Three lower bounds compared for a particle on the 3-sphere

(a) A particle on the unit 3-sphere has H = −∇² + V with V = cos θ − (1/4) cos³θ (ħ²/2m = 1), where θ is the angle from a pole. E₀ is its lowest energy. Bound E₀ by a solvable potential, by a factorization and by Temple's inequality.
(b) As in (a), with V = cos θ − (1/2) cos³θ.

Bounds are rounded outwards (lower ones down, upper ones up), and energy variances are rounded up. Gaps, percentages and ratios of misses come from the rounded numbers as printed.

(a) The ground state has no node, so work among functions of θ alone. Here ∇²ψ = ψ″ + 2ψ′ cot θ, with weight sin²θ. With c = cos θ ∈ [−1, 1], V = c − c³/4.

Without V, level n is n(n + 2). Since
  V + 3/4 = −c³/4 + c + 3/4 = (c + 1)[(c + 1)(1/2 − c/4) + 1/4] ≥ 0
min–max gives E₀ ≥ −3/4.

For real W(θ), integrating ‖ψ′ + Wψ‖² by parts gives H = A†A + U, with A = d/dθ + W and U = V + div W − W², where div W = W′ + 2W cot θ. As A†A ≥ 0, E₀ ≥ inf U, and a number lies under U if the difference can be written with no negative term. With W = (bc² + a) sin θ, U = b²c⁶ + (2ab − b²)c⁴ + (5b − 1/4)c³ + (a² − 2ab)c² + (3a − 2b + 1)c − a², and inf U is largest near a = −0.284 and b = 0.0617. For W = (c²/16 − 23/80) sin θ,
  div W = 5c³/16 − 79c/80 and W² = −c⁶/256 + 51c⁴/1280 − 759c²/6400 + 529/6400
  U = c⁶/256 − 51c⁴/1280 + c³/16 + 759c²/6400 + c/80 − 529/6400
  U + 17/200 = (1/60)(c + 3/8)² + c²(c + 1)[(1 − c)[(1/256)(c + 1)(1 − c) + 41/1280] + 1/16] + 67c²/19200 ≥ 0
so E₀ ≥ −17/200 = −0.085.

Let E₁ be the next level in this sector. Without V, level n is n(n + 2). Since
  V + 3/4 = −c³/4 + c + 3/4 = (c + 1)[(c + 1)(1/2 − c/4) + 1/4] ≥ 0
min–max gives E₁ ≥ 3 − 3/4 = 9/4. If E₁ ≥ ρ, then (H − E₀)(H − ρ) ≥ 0, so a state of mean energy η < ρ and variance σ² gives Temple's bounds η − σ²/(ρ − η) ≤ E₀ ≤ η.

For ψ = 1 − c/4, Hψ = c⁴/16 − c³/4 − c²/4 + c/4. Averaging over the normalized measure, ⟨cⁿ⁺²⟩/⟨cⁿ⟩ = (n + 1)/(n + 4) and odd moments vanish, so ⟨c²⟩ = 1/4, ⟨c⁴⟩ = 1/8, ⟨c⁶⟩ = 5/64 and ⟨c⁸⟩ = 7/128. Then
  ‖ψ‖² = ⟨c²/16 − c/2 + 1⟩ = 1/64 + 1 = 65/64
  (ψ, Hψ) = ⟨−c⁵/64 + c⁴/8 − 3c³/16 − 5c²/16 + c/4⟩ = 1/64 − 5/64 = −1/16
  ‖Hψ‖² = ⟨c⁸/256 − c⁷/32 + c⁶/32 + 5c⁵/32 − c⁴/16 − c³/8 + c²/16⟩ = 7/32768 + 5/2048 − 1/128 + 1/64 = 343/32768
so η = (−1/16)/(65/64) = −4/65 and σ² = (343/32768)/(65/64) − (4/65)² < 0.00652. Thus E₀ ≥ −4/65 − 0.00652/(9/4 + 4/65) > −0.06436.

So −0.06436 ≤ E₀ ≤ −0.06153, a gap of 0.41% of the zero-point energy (0.687). Numerically (uncertified) E₀ ≈ −0.062965. On the same scale the lower bounds −0.75000, −0.08500 and −0.06436 miss it by 100%, 3.2% and 0.20%, and the upper by 0.21%. Here Temple's inequality comes 0.022035/0.001395 ≈ 16 times closer than the factorization.

(b) With c = cos θ ∈ [−1, 1], V = c − c³/2.

Without V, level n is n(n + 2). Since
  V + 14/25 = −c³/2 + c + 14/25 = (c + 4/5)²(4/5 − c/2) + (c/25 + 6/125) ≥ 0
min–max gives E₀ ≥ −14/25.

With W = (bc² + a) sin θ, U = b²c⁶ + (2ab − b²)c⁴ + (5b − 1/2)c³ + (a² − 2ab)c² + (3a − 2b + 1)c − a², and inf U is largest near a = −0.253 and b = 0.109. For W = (c²/10 − 1/4) sin θ,
  div W = c³/2 − 19c/20 and W² = −c⁶/100 + 3c⁴/50 − 9c²/80 + 1/16
  U = c⁶/100 − 3c⁴/50 + 9c²/80 + c/20 − 1/16
  U + 7/100 = c⁶/100 − 3c⁴/50 + 9c²/80 + c/20 + 3/400 = (c + 1/4)²[(1/100)c²(c − 1/4)² + (c + 1)(141/1600 − 47c/800) + 79/6400] + (1/1024)(c − 53/50)² + 79/640000 ≥ 0
so E₀ ≥ −7/100 = −0.07.

Without V, level n is n(n + 2). Since
  V + 3/5 = −c³/2 + c + 3/5 = (c + 4/5)²(4/5 − c/2) + (c/25 + 11/125) ≥ 0
min–max gives E₁ ≥ 3 − 3/5 = 12/5.

For ψ = 1 − c/4, Hψ = c⁴/8 − c³/2 − c²/4 + c/4. Averaging over the normalized measure, ⟨cⁿ⁺²⟩/⟨cⁿ⟩ = (n + 1)/(n + 4) and odd moments vanish, so ⟨c²⟩ = 1/4, ⟨c⁴⟩ = 1/8, ⟨c⁶⟩ = 5/64 and ⟨c⁸⟩ = 7/128. Then
  ‖ψ‖² = ⟨c²/16 − c/2 + 1⟩ = 1/64 + 1 = 65/64
  (ψ, Hψ) = ⟨−c⁵/32 + c⁴/4 − 7c³/16 − 5c²/16 + c/4⟩ = 1/32 − 5/64 = −3/64
  ‖Hψ‖² = ⟨c⁸/64 − c⁷/8 + 3c⁶/16 + 5c⁵/16 − 3c⁴/16 − c³/8 + c²/16⟩ = 7/8192 + 15/1024 − 3/128 + 1/64 = 63/8192
so η = (−3/64)/(65/64) = −3/65 and σ² = (63/8192)/(65/64) − (3/65)² < 0.00545. Thus E₀ ≥ −3/65 − 0.00545/(12/5 + 3/65) > −0.04839.

So −0.04839 ≤ E₀ ≤ −0.04615, a gap of 0.45% of the zero-point energy (0.498). Numerically (uncertified) E₀ ≈ −0.046594. On the same scale the lower bounds −0.56000, −0.07000 and −0.04839 miss it by 103%, 4.7% and 0.36%, and the upper by 0.089%. Here Temple's inequality comes 0.023406/0.001796 ≈ 13 times closer than the factorization.